Bounds on the magnetization curve of the mixed-spin (1, 3/2) Heisenberg antiferromagnet on the triangle-decorated tungsten carbide net, J = (1, 2/3)

Spins 1 (A sites) and 3/2 (B sites) sit on the infinite tungsten carbide net with an extra site joined to both ends of every bond. Its 3D cell has eight sites (A1, A2, B1 to B6), and A2(−1,0,0) is A2 shifted by (−1,0,0) cells. Each cell's 18 bonds form two symmetry classes:
class 1, J₁ = 1: A1–A2, A1–A2(−1,0,0), A1–A2(0,1,0), A1–A2(0,0,1), A1–A2(−1,0,1), A1–A2(0,1,1) (original bonds, making a connected net)
class 2, J₂ = 2/3: A1–B1, A1–B2, A1–B3, A1–B4, A1–B5(0,1,1), A1–B6(−1,0,0), A2–B1, A2–B2(0,0,−1), A2–B3(1,0,−1), A2–B4(0,−1,0), A2–B5, A2–B6 (making a connected net)
H = Σ J Sᵢ·Sⱼ − h Σ Sᶻᵢ counts each bond once, with ħ = 1. Bound the ground-state energy per site e at every h ≥ 0, and the field h* at which all spins become polarized.

Decimal bounds and ranges are rounded outwards (lower ends down, upper ends up). Gaps come from the rounded bounds.

Let c₁, c₂ be the mean of ⟨S·S⟩ over each class, and m that of ⟨Sᶻ⟩, which by site letter is m = (1/4)m(A) + (3/4)m(B). Then e = (3/4)c₁ + c₂ − hm. A piece with total spin T has Tᶻ ≤ T, so any rising line under its levels, plotted against T, is an operator inequality in Tᶻ. Averaged over the piece's symmetry copies, it holds for these means in any state. S₁, S₂, … are a piece's spins as listed, and a sum of spins shares its letter with its quantum number.

The bond A1–A2 has levels −2, −1, 1 at T = 0, 1, 2, so c₁ ≥ max[−2, 2m(A) − 2, 4m(A) − 3].
The bond A1–B1 has levels −5/2, −1, 3/2 at T = 1/2, 3/2, 5/2, so c₂ ≥ max[−5/2, (3/2)m(A) + (3/2)m(B) − 13/4, (5/2)m(A) + (5/2)m(B) − 19/4].
(a) On the triangle {A1, A2, B1}, T = S₁+S₂+S₃ gives S₁·S₂ + S₁·S₃ + S₂·S₃ = (1/2)T(T+1) − 31/8. Its lowest level for each T is −7/2, −2, 1/2, 4 at T = 1/2, 3/2, 5/2, 7/2, and Tᶻ averages to 2m(A) + m(B). So
  c₁ + 2c₂ ≥ max[−7/2, 3m(A) + (3/2)m(B) − 17/4, 5m(A) + (5/2)m(B) − 23/4, 7m(A) + (7/2)m(B) − 33/4].
(b) On the six-arm star {A1, A2, A2(−1,0,0), A2(0,1,0), A2(0,0,1), A2(−1,0,1), A2(0,1,1)}, K = S₂+…+S₇ and T = S₁+K give S₁·K = (1/2)T(T+1) − (1/2)K(K+1) − 1. Its lowest level for each T is −2, −3, −4, −5, −6, −7, −1, 6 at T = 0, 1, 2, 3, 4, 5, 6, 7, and Tᶻ averages to 7m(A). So
  6c₁ ≥ max[−7, 42m(A) − 37, 49m(A) − 43].
(c) On the bow tie {A1, A2, B1, A2(0,0,1), B2}, K = S₂+S₃, L = S₄+S₅, M = K+L and T = S₁+M give 3S₁·M + 2S₄·S₅ + 2S₂·S₃ = (3/2)T(T+1) − (3/2)M(M+1) + L(L+1) + K(K+1) − 29/2. Its lowest level for each T is −16, −16, −16, −14, −12, 3, 21 at T = 0, 1, 2, 3, 4, 5, 6, and Tᶻ averages to 3m(A) + 2m(B). So
  6c₁ + 10c₂ ≥ max[−16, 6m(A) + 4m(B) − 20, 45m(A) + 30m(B) − 72, 54m(A) + 36m(B) − 87].

Minimizing e under these, with c₁ ≤ 1, c₂ ≤ 3/2, |m(A)| ≤ 1 and |m(B)| ≤ 3/2, gives a broken line:
h | optimal c₁, c₂ | optimal m(A), m(B) | e ≥
0 to 12/5 | −7/6, −9/10 | −1/3, 3/2 | −71/40 − (25/24)h
12/5 to 6 | −7/6, −8/9 | −17/54, 3/2 | −127/72 − (113/108)h
6 to 10 | −7/6, −5/12 | 0, 3/2 | −31/24 − (9/8)h
10 to 12 | −7/6, 5/8 | 5/12, 3/2 | −1/4 − (59/48)h
12 to 18 | −1, 3/4 | 1/2, 3/2 | −(5/4)h
above 18 | 1, 3/2 | 1, 3/2 | 9/4 − (11/8)h
As e is concave in h, and its slope is at least −11/8, only the corners need proof, each by a positive combination of the inequalities. For example:
  h = 0: e = (3/20)c₁ + (1/5)(3c₁ + 5c₂) ≥ −7/40 − 8/5 = −71/40
  h = 10: e = (25/4)(−m(B)) + (1/4)(2c₁ + 4c₂ − 10m(A) − 5m(B)) + (1/4)c₁ ≥ −75/8 − 23/8 − 7/24 = −301/24
  h = 18: e = (47/4)(−m(B)) + (1/4)(c₁ − 4m(A)) + (1/4)(2c₁ + 4c₂ − 14m(A) − 7m(B)) ≥ −141/8 − 3/4 − 33/8 = −45/2

Trial states give upper bounds. In the cone state the spins have azimuth 0° at A1, 120° at A2, 240° at B1, 240° at B2, 240° at B3, 240° at B4, 240° at B5, 240° at B6 in every cell, and one polar angle θ. So e ≤ −(9/8) sin²θ + (9/4) cos²θ − (11/8)h cos θ, which is least at cos θ = (11/54)h, up to 1.
State 1 has A1 down and the rest up: c₁ = −1, c₂ = 0 and m = 9/8, so e ≤ −3/4 − (9/8)h.
State 2 has all spins up: c₁ = 1, c₂ = 3/2 and m = 11/8, so e ≤ 9/4 − (11/8)h.

The pieces are added one at a time below. Gaps are relative to 1.125, the size of the trial energy at h = 0. The last column is what the inequalities allow once e is at most the trial energy, before that is rounded.
h | e ≥ from bonds | with (a) | with (b) | with (c) | e ≤ | gap | m over its saturated value
0 | −4.000 | −2.250 | −2.042 | −1.775 | −1.125 (cone) | 58% | ≤ 0.84
5 | −8.375 | −7.250 | −7.042 | −6.996 | −6.375 (state 1) | 55% | 0.66 to 0.90
10 | −13.750 | −12.750 | −12.542 | −12.542 | −12.000 (state 1) | 48% | 0.74 to 0.96
15 | −19.375 | −18.750 | −18.750 | −18.750 | −18.375 (state 2) | 33% | 0.84 to 1.00

Above h = 18 the lower bound equals the polarized state's energy, so h* ≤ 18. The cone is lower than that state up to h = 54/11. Small tilts εu, with u = −1, 1, 0, 0, 0, 0, 0, 0 on A1, A2, B1, B2, B3, B4, B5, B6, do better. As Σ(uᵢ − uⱼ)² is 24 and 12 by class, they change a cell's energy by ε²/2 times hΣSᵢuᵢ² − ΣJSᵢSⱼ(uᵢ − uⱼ)² = 2h − 36, which is negative for h < 18. So h* = 18 exactly.